Three lower bounds compared for a Hulthén potential with exponential terms

(a) A particle in three dimensions has H = −∇² + V with V = −2/(e^r − 1) − 2e^(−r) − 2e^(−2r) (ħ²/2m = 1). E₀ is its lowest energy. Bound E₀ by a solvable potential, by a factorization and by Temple's inequality.
(b) As in (a), with V = −2/(e^r − 1) − 2e^(−r) − 6e^(−2r).

Bounds are rounded outwards (lower ones down, upper ones up), and energy variances are rounded up. Gaps, percentages and ratios of misses come from the rounded numbers as printed.

(a) The ground state has no node, so work among s states. On u = rψ, with u(0) = 0, H acts as −u″ + Vu. Put z = 1 − e^(−r) ∈ (0, 1), so that z′ = 1 − z and V = −2/z − 2 + 6z − 2z².

The Hulthén potential V₀ = −3/z has levels eₙ = −(3 + (n + 1)²)²/(2n + 2)² while (n + 1)² < 3, and a continuum from −3. Since
  z(V − V₀ − 5/2) = 1 − 9z/2 + 6z² − 2z³ = (z − 1/2)²(4 − 2z) ≥ 0
min–max gives E₀ ≥ −4 + 5/2 = −3/2.

For real W(r), integrating ‖u′ + Wu‖² by parts gives H = A†A + U, with A = d/dr + W and U = V + W′ − W² (it is enough to treat u that vanish near r = 0). As A†A ≥ 0, E₀ ≥ inf U, and a number lies under U if the difference can be written with no negative term. With W = a/z + b + kz, U = −(a² + a)/z² + (−2ab + a − 2)/z − 2ak − b² + k − 2 + (−2bk − k + 6)z − (k² + 2)z², and inf U is largest near a = −1.00, b = 1.69 and k = 0.446. For W = −1/z + 27/16 + 7z/16,
  W′ = 1/z² − 1/z + 7/16 − 7z/16 and W² = 1/z² − 27/(8z) + 505/256 + 189z/128 + 49z²/256
  U = 3/(8z) − 905/256 + 523z/128 − 561z²/256
  z(U + 33/25) = 3/8 − 14177z/6400 + 523z²/128 − 561z³/256 = (z − 2/5)²(1493/640 − 561z/256) + 7/4000 + 11z/6400 ≥ 0
so E₀ ≥ −33/25 = −1.32.

Let E₁ be the bottom of the rest of the spectrum in this sector. The Hulthén potential V₀ = −4/z has levels eₙ = −(4 + (n + 1)²)²/(2n + 2)² while (n + 1)² < 4, and a continuum from −4. Since
  z(V − V₀ − 4) = 2 − 6z + 6z² − 2z³ = 2(1 − z)(1 − z)² ≥ 0
min–max gives E₁ ≥ −4 + 4 = 0. If E₁ ≥ ρ, then (H − E₀)(H − ρ) ≥ 0, so a state of mean energy η < ρ and variance σ² gives Temple's bounds η − σ²/(ρ − η) ≤ E₀ ≤ η.

For u = φ = z e^(−3r/4), (H + 81/16)u = (1/(2z) + 6z − 2z²)φ. Averaging over the normalized φ², ⟨zⁿ⁺¹⟩/⟨zⁿ⟩ = 2(n + 3)/(2n + 9), so ⟨1/z²⟩ = 35/8, ⟨1/z⟩ = 7/4, ⟨z⟩ = 2/3, ⟨z²⟩ = 16/33, ⟨z³⟩ = 160/429 and ⟨z⁴⟩ = 128/429. Then
  (u, (H + 81/16)u) = ⟨1/(2z) + 6z − 2z²⟩ = 7/8 + 4 − 32/33 = 1031/264
  ‖(H + 81/16)u‖² = ⟨1/(4z²) + 6 − 2z + 36z² − 24z³ + 4z⁴⟩ = 35/32 + 6 − 4/3 + 192/11 − 1280/143 + 512/429 = 5441/352
so η = −81/16 + 1031/264 = −611/528 and σ² = 5441/352 − (1031/264)² < 0.206. Thus E₀ ≥ −611/528 − 0.206/(611/528) > −1.336.

So −1.320 ≤ E₀ ≤ −1.157, a gap of 13% of the binding energy. Numerically (uncertified) E₀ ≈ −1.2161. On the same scale the lower bounds −1.500, −1.320 and −1.336 miss it by 23%, 8.5% and 9.9%, and the upper by 4.9%. Here the factorization comes 0.1199/0.1039 ≈ 1.2 times closer than Temple's inequality.

(b) Put z = 1 − e^(−r) ∈ (0, 1), so that z′ = 1 − z and V = −2/z − 6 + 14z − 6z².

The Hulthén potential V₀ = −11/(3z) has levels eₙ = −(11/3 + (n + 1)²)²/(2n + 2)² while (n + 1)² < 11/3, and a continuum from −11/3. Since
  z(V − V₀ − 11/4) = 5/3 − 35z/4 + 14z² − 6z³ = (z − 5/12)²(67/8 − 6z) + (5/8)(z − 7/12)² ≥ 0
min–max gives E₀ ≥ −49/9 + 11/4 = −97/36.

With W = a/z + b + kz, U = −(a² + a)/z² + (−2ab + a − 2)/z − 2ak − b² + k − 6 + (−2bk − k + 14)z − (k² + 6)z², and inf U is largest near a = −1.00, b = 1.95 and k = 0.591. For W = −1/z + 19/10 + 3z/5,
  W′ = 1/z² − 1/z + 3/5 − 3z/5 and W² = 1/z² − 19/(5z) + 241/100 + 57z/25 + 9z²/25
  U = 4/(5z) − 781/100 + 278z/25 − 159z²/25
  z(U + 49/20) = 4/5 − 134z/25 + 278z²/25 − 159z³/25 = (z − 1/3)²(2039/300 − 159z/25) + (1/12)(z − 11/15)² ≥ 0
so E₀ ≥ −49/20 = −2.45.

The Hulthén potential V₀ = −5/z has levels eₙ = −(5 + (n + 1)²)²/(2n + 2)² while (n + 1)² < 5, and a continuum from −5. Since
  z(V − V₀ − 5) = 3 − 11z + 14z² − 6z³ = (1 − z)[6(z − 2/3)² + 1/3] ≥ 0
min–max gives E₁ ≥ −81/16 + 5 = −1/16 > −1/6.

For u = φ = z e^(−r), (H + 10)u = (1/z + 14z − 6z²)φ. Averaging over the normalized φ², ⟨zⁿ⁺¹⟩/⟨zⁿ⟩ = (n + 3)/(n + 5), so ⟨1/z²⟩ = 6, ⟨1/z⟩ = 2, ⟨z⟩ = 3/5, ⟨z²⟩ = 2/5, ⟨z³⟩ = 2/7 and ⟨z⁴⟩ = 3/14. Then
  (u, (H + 10)u) = ⟨1/z + 14z − 6z²⟩ = 2 + 42/5 − 12/5 = 8
  ‖(H + 10)u‖² = ⟨1/z² + 28 − 12z + 196z² − 168z³ + 36z⁴⟩ = 6 + 28 − 36/5 + 392/5 − 48 + 54/7 = 2272/35
so η = −10 + 8 = −2 and σ² = 2272/35 − 8² = 32/35. Thus E₀ ≥ −2 − (32/35)/(−1/6 + 2) = −962/385 > −2.50.

So −2.45 ≤ E₀ ≤ −2.00, a gap of 21% of the binding energy. Numerically (uncertified) E₀ ≈ −2.096. On the same scale the lower bounds −2.70, −2.45 and −2.50 miss it by 29%, 17% and 19%, and the upper by 4.6%. Here the factorization comes 0.404/0.354 ≈ 1.1 times closer than Temple's inequality.